When does a star of 5 + 10 + 2 relativistic bosons with masses 1, 3 and 4 collapse?

In the 3D continuum, H = Σ √(pᵢ² + mᵢ²) − GΣ mᵢmⱼ/rᵢⱼ, with ħ = c = 1. The bosons are 5 of mass 1 (A), 10 of mass 3 (B) and 2 of mass 4 (C). Bound G*, the coupling beyond which H has no lower bound.

Final and intermediate bounds are rounded outwards (lower ones down, upper ones up), with each t rounded up. Gaps come from the printed bounds.

1. Sharing out the pairs. By Kato's inequality, √(p² + m²) ≥ |p| ≥ 2/(πr) about any point. Split each pair's attraction between its two ends, and call a particle's total its load. Then H ≥ 0 if G times every load is at most 2/π. In units of G, the strengths total 10 for AA, 405 for BB, 16 for CC, 150 for AB, 40 for AC and 240 for BC.
Split evenly, each A carries (10 + 0.5·150 + 0.5·40)/5 = 21, B carries (405 + 0.5·150 + 0.5·240)/10 = 60 and C carries (16 + 0.5·40 + 0.5·240)/2 = 78. So G* ≥ 2/(π·78) ≥ 0.00816.
If A takes all of AB, A takes all of AC and B takes 0.61 of BC, each A carries (10 + 150 + 40)/5 = 40, B carries (405 + 0.61·240)/10 = 55.14 and C carries (16 + 0.39·240)/2 = 54.8. So G* ≥ 2/(π·55.14) ≥ 0.01154.

2. A collapsing state. √(p² + m²) ≤ |p| + m, and e^(−ar) has ⟨|p|⟩ = 8a/(3π). Clouds from e^(−ar) and e^(−br) have ⟨1/r₁₂⟩ = ab(a² + 3ab + b²)/(a + b)³, which is 5a/8 at a = b. Put A in e^(−λr), B in e^(−5λr) and C in e^(−6λr). The kinetic energy is at most the rest mass plus 536λ/(3π). The attraction is Gλ times 10·5·1/8 + 405·5·5/8 + 16·5·6/8 + 150·5·(1² + 3·5 + 5²)/6³ + 40·6·(1² + 3·6 + 6²)/7³ + 240·5·6·(5² + 3·5·6 + 6²)/11³ ≥ 2329.5. If that wins, ⟨H⟩ → −∞ as λ grows, so G* ≤ 536/(3π·2329.5) ≤ 0.02442.

Result: 0.01154 ≤ G* ≤ 0.02442. Relative to the upper bound, 0.02442, the gaps are 66.6% (even split) and 52.7% (tuned split).

Below collapse, use √(p² + m²) ≥ t|p| + m√(1 − t²) with t ≥ πG·load/2, so that t|p| cancels each load. From above, ⟨√(p² + m²)⟩ ≤ √(⟨p²⟩ + m²). At G = 0.008, t = 0.503, 0.693, 0.689 puts the lowest energy above 5·√(1 − 0.503²) + 30·√(1 − 0.693²) + 8·√(1 − 0.689²) ≥ 31.74. Step 2's state at λ = 0.18 puts it below 5·√(0.18² + 1²) + 10·√(0.9² + 3²) + 2·√(1.08² + 4²) − 0.008·0.18·2329.5 ≤ 41.34, against the rest mass 43.

Second case. The bosons are 5 of mass 2 (A), 10 of mass 3 (B) and 2 of mass 10 (C).

1. Sharing out the pairs. In units of G, the strengths total 40 for AA, 405 for BB, 100 for CC, 300 for AB, 200 for AC and 600 for BC.
Split evenly, each A carries (40 + 0.5·300 + 0.5·200)/5 = 58, B carries (405 + 0.5·300 + 0.5·600)/10 = 85.5 and C carries (100 + 0.5·200 + 0.5·600)/2 = 250. So G* ≥ 2/(π·250) ≥ 0.00254.
If A takes 0.81 of AB, A takes all of AC and B takes 0.84 of BC, each A carries (40 + 0.81·300 + 200)/5 = 96.6, B carries (405 + 0.19·300 + 0.84·600)/10 = 96.6 and C carries (100 + 0.16·600)/2 = 98. So G* ≥ 2/(π·98) ≥ 0.00649.

2. A collapsing state. Put A in e^(−2λr), B in e^(−3λr) and C in e^(−6λr). The kinetic energy is at most the rest mass plus 416λ/(3π). The attraction is Gλ times 40·5·2/8 + 405·5·3/8 + 100·5·6/8 + 300·2·3·(2² + 3·2·3 + 3²)/5³ + 200·2·6·(2² + 3·2·6 + 6²)/8³ + 600·3·6·(3² + 3·3·6 + 6²)/9³ ≥ 3453.6. If that wins, ⟨H⟩ → −∞ as λ grows, so G* ≤ 416/(3π·3453.6) ≤ 0.01279.

Result: 0.00649 ≤ G* ≤ 0.01279. Relative to the upper bound, 0.01279, the gaps are 80.1% (even split) and 49.3% (tuned split).

At G = 0.004, t = 0.607, 0.607, 0.616 puts the lowest energy above 10·√(1 − 0.607²) + 30·√(1 − 0.607²) + 20·√(1 − 0.616²) ≥ 47.54. Step 2's state at λ = 0.3 puts it below 5·√(0.6² + 2²) + 10·√(0.9² + 3²) + 2·√(1.8² + 10²) − 0.004·0.3·3453.6 ≤ 57.94, against the rest mass 60.

Third case. The bosons are 5 of mass 3 (A), 10 of mass 4 (B) and 2 of mass 6 (C).

1. Sharing out the pairs. In units of G, the strengths total 90 for AA, 720 for BB, 36 for CC, 600 for AB, 180 for AC and 480 for BC.
Split evenly, each A carries (90 + 0.5·600 + 0.5·180)/5 = 96, B carries (720 + 0.5·600 + 0.5·480)/10 = 126 and C carries (36 + 0.5·180 + 0.5·480)/2 = 183. So G* ≥ 2/(π·183) ≥ 0.003478.
If A takes 0.58 of AB, A takes all of AC and B takes 0.56 of BC, each A carries (90 + 0.58·600 + 180)/5 = 123.6, B carries (720 + 0.42·600 + 0.56·480)/10 ≤ 124.1 and C carries (36 + 0.44·480)/2 = 123.6. So G* ≥ 2/(π·124.1) ≥ 0.005129.

2. A collapsing state. Put A in e^(−3λr), B in e^(−4λr) and C in e^(−5λr). The kinetic energy is at most the rest mass plus 520λ/(3π). The attraction is Gλ times 90·5·3/8 + 720·5·4/8 + 36·5·5/8 + 600·3·4·(3² + 3·3·4 + 4²)/7³ + 180·3·5·(3² + 3·3·5 + 5²)/8³ + 480·4·5·(4² + 3·4·5 + 5²)/9³ ≥ 5108.3. If that wins, ⟨H⟩ → −∞ as λ grows, so G* ≤ 520/(3π·5108.3) ≤ 0.010801.

Result: 0.005129 ≤ G* ≤ 0.010801. Relative to the upper bound, 0.010801, the gaps are 67.8% (even split) and 52.5% (tuned split).

At G = 0.003, t = 0.583, 0.585, 0.583 puts the lowest energy above 15·√(1 − 0.583²) + 40·√(1 − 0.585²) + 12·√(1 − 0.583²) ≥ 54.37. Step 2's state at λ = 0.25 puts it below 5·√(0.75² + 3²) + 10·√(1² + 4²) + 2·√(1.25² + 6²) − 0.003·0.25·5108.3 ≤ 65.12, against the rest mass 67.